Fermions at fillings 2/11, 3/10 and 1/2 of the lowest Landau level, with dipolar repulsion

Spin-polarized fermions on the infinite plane are confined to the lowest Landau level, with ν particles per flux quantum. Lengths are in magnetic lengths. Parallel dipoles stand side by side in a frozen Gaussian transverse state with oscillator length 0.1. The net contact term is tuned to zero, and the rest falls as 1/r³. The pair potential is v(r) = (4/√π) ∫₀^∞ s² exp(−s²r²) ds/(1 + 0.02s²)^(3/2). We bound ε, the least interaction energy per particle less the uniform mean field, in this projected model.

Bounds are rounded outwards: lower ones and their terms down, and upper ones (the trial states' energies) up. Gaps and percentages come from the printed numbers.

The guiding centres Rⱼ have a structure factor s = ⟨|Σⱼ exp(ik·Rⱼ)|²⟩/N ≥ 0, averaged over angles and without the mean density's peak. Write x = k² and [f] = ∫s f exp(−x/2) dx. A particle has on average aₘ = 2ν − 2(−1)ᵐ + [Lₘ] ≥ 0 partners of relative angular momentum m, with Laguerre's Lₘ(x). The statistics make aₘ = 0 for even m. With U = v̂/(4π), ε = ε₀ + [U]/2, where ε₀ = −½∫U exp(−x/2) dx = −3.434113, rounded down. Since s ≥ 0, any W ≤ U has [W] ≤ [U]. A certificate is a W whose moment the constraints bound from below. Interval arithmetic proves each inequality for all x > 0.

Those are the pair constraints. For three-fermion operators O, ⟨O†O + OO†⟩ ≥ 0 gives matrix conditions on the same unknowns. T2 is for a pair with odd m and a hole with angular momentum j about it, up to some m + j. Its diagonal is aₘ/4 + [ψ] ≥ 1, where ψ = 2(i!/(i + l)!) xˡ Lᵢ⁽ˡ⁾(x)² exp(−x/2), i = min(m, j) and l = |m − j|. T1 is for three particles, up to some total angular momentum, and starts with 3a₁ + a₃ ≥ 16 − 16/(3ν).

ν = 2/11.
W = 3.53L₀ + 0.16L₁ + 0.03L₂ + 0.01L₃ = 3.73 − 0.25x + 0.06x²/2 − 0.01x³/6 ≤ U

x | 0.5 | 1 | 1.7 | 4 | 7.4 | 10 | 13.6
U | 3.655 | 3.527 | 3.400 | 3.131 | 2.881 | 2.740 | 2.584
W | 3.612 | 3.508 | 3.384 | 3.103 | 2.847 | 2.563 | 1.686

So [W] = 6.78 − 7.46ν + 0.16a₁ + 0.01a₃, and ε ≥ −3.434113 + 2.711818 = −0.722295.

ν = 3/10. Use T2 for m = 1 and j = 2, with ψ = x(2 − x)² exp(−x/2). The optimum with pair constraints alone violates it, with a₁/4 + [ψ] = 0.909.
W = 3.516L₀ + 0.143L₁ + 0.018L₂ + 0.002L₃ + 0.008ψ = 3.679 − 0.185x + 0.024x²/2 − 0.002x³/6 + 0.008ψ ≤ U

x | 0.5 | 1 | 2.2 | 4 | 5.8 | 11.3 | 15
U | 3.655 | 3.527 | 3.328 | 3.131 | 2.986 | 2.679 | 2.531
W | 3.596 | 3.511 | 3.327 | 3.127 | 2.982 | 2.667 | 2.490

So [W] = 6.786 − 7.358ν + 0.141a₁ + 0.002a₃ + 0.008(a₁/4 + [ψ] − 1), and ε ≥ −3.43412 + 2.28930 = −1.14482.

ν = 1/2. Use T2 for m = 1 and j = 4, with ψ = (1/12)x³(4 − x)² exp(−x/2). The optimum with pair constraints alone violates it, with a₁/4 + [ψ] = 0.553.
W = 3.457L₀ + 0.147L₁ + 0.003L₂ + 0.045L₃ + 0.048ψ = 3.652 − 0.288x + 0.138x²/2 − 0.045x³/6 + 0.048ψ ≤ U

x | 0.5 | 1 | 2 | 2.9 | 4 | 5.4 | 7 | 10
U | 3.655 | 3.527 | 3.356 | 3.242 | 3.131 | 3.015 | 2.905 | 2.740
W | 3.529 | 3.447 | 3.339 | 3.242 | 3.124 | 3.011 | 2.817 | 1.142

So [W] = 3.172 + 0.048(a₁/4 + [ψ] − 1) + 0.045(3a₁ + a₃ − 16/3), and ε ≥ −3.43412 + 1.58600 = −1.84812.

Upper bounds come from Hartree–Fock states. Uniform occupation gives νε₀, and each density wave adds its direct energy less its exchange. One crystal that converged poorly is left out.

State | ν = 2/11 | ν = 3/10 | ν = 1/2
uniform occupation | −0.62438 | −1.0302 | −1.7170
stripes | −0.68327 (period 4.3) | −1.1025 (period 3.9) | −1.7793 (period 3.7)
triangular Wigner crystal | −0.69870 | −1.1237 | −1.7873
triangular crystal of 2-particle bubbles | – | −1.0627 | −1.7700

Optimized lower bounds follow, first from the pair constraints up to a given m, and last with one group of them left out.

Constraints | ν = 2/11 | ν = 3/10 | ν = 1/2 | Time
s ≥ 0 alone | −3.43412 | −3.4342 | −3.4342 | –
m ≤ 1 | −0.73707 | −1.1611 | −1.8687 | 0.02 s
m ≤ 3 | −0.70685 | −1.1447 | −1.8687 | 0.03 s
m ≤ 5 | −0.70267 | −1.1444 | −1.8687 | 0.03 s
m ≤ 7 | −0.70192 | −1.1441 | −1.8593 | 0.05 s
m ≤ 11 | −0.70185 | −1.1440 | −1.8588 | 0.05 s
m ≤ 15 | −0.70183 | −1.1439 | −1.8588 | 0.07 s
m ≤ 19 | −0.70181 | −1.1439 | −1.8588 | 0.09 s
pairs and T1 to 15 | −0.70181 | −1.1439 | −1.8368 | 0.1 s
pairs and T2 to 4 | −0.70181 | −1.1434 | −1.8567 | 0.1 s
pairs and T2 to 10 | −0.70178 | −1.1407 | −1.8241 | 0.2 s
pairs and T1 to 15 and T2 to 16 | −0.70165 | −1.1401 | −1.8227 | 1.1 s
m ≤ 19 without the statistics' zeros | −0.70184 | −1.1441 | −1.8678 | –
m ≤ 19 without aₘ ≥ 0 | −0.85668 | −1.2290 | −1.8591 | –

With gaps relative to the best trial state's gain over uniform occupation:
At ν = 2/11, −0.70165 ≤ ε ≤ −0.69870 (4.0%); T1 and T2 close 5.1% of the gap that pairs leave.
At ν = 3/10, −1.1401 ≤ ε ≤ −1.1237 (18%); T1 and T2 close 19% of the gap that pairs leave.
At ν = 1/2, −1.8227 ≤ ε ≤ −1.7873 (50%); T1 and T2 close 50% of the gap that pairs leave.

The first amplitudes at the relaxations' optima are uncertified, and 0 means under 0.0005.

m | 1 | 3 | 5 | 7
pseudopotential Vₘ | 0.186 | 0.0275 | 0.0121 | 0.00713
ν = 2/11: aₘ with pair constraints | 0 | 0 | 0 | 0
with T1 and T2 | 0 | 0 | 0 | 0.57
in the best trial state | 0.01 | 0.09 | 0.46 | 1.08
ν = 3/10: aₘ with pair constraints | 0 | 0 | 3.73 | 2.56
with T1 and T2 | 0 | 0.78 | 2.61 | 1.25
in the best trial state | 0.17 | 1.05 | 1.91 | 1.69
ν = 1/2: aₘ with pair constraints | 0.17 | 4.66 | 1.51 | 0
with T1 and T2 | 0.71 | 3.20 | 2.05 | 1.22
in the best trial state | 1.17 | 2.58 | 1.99 | 1.50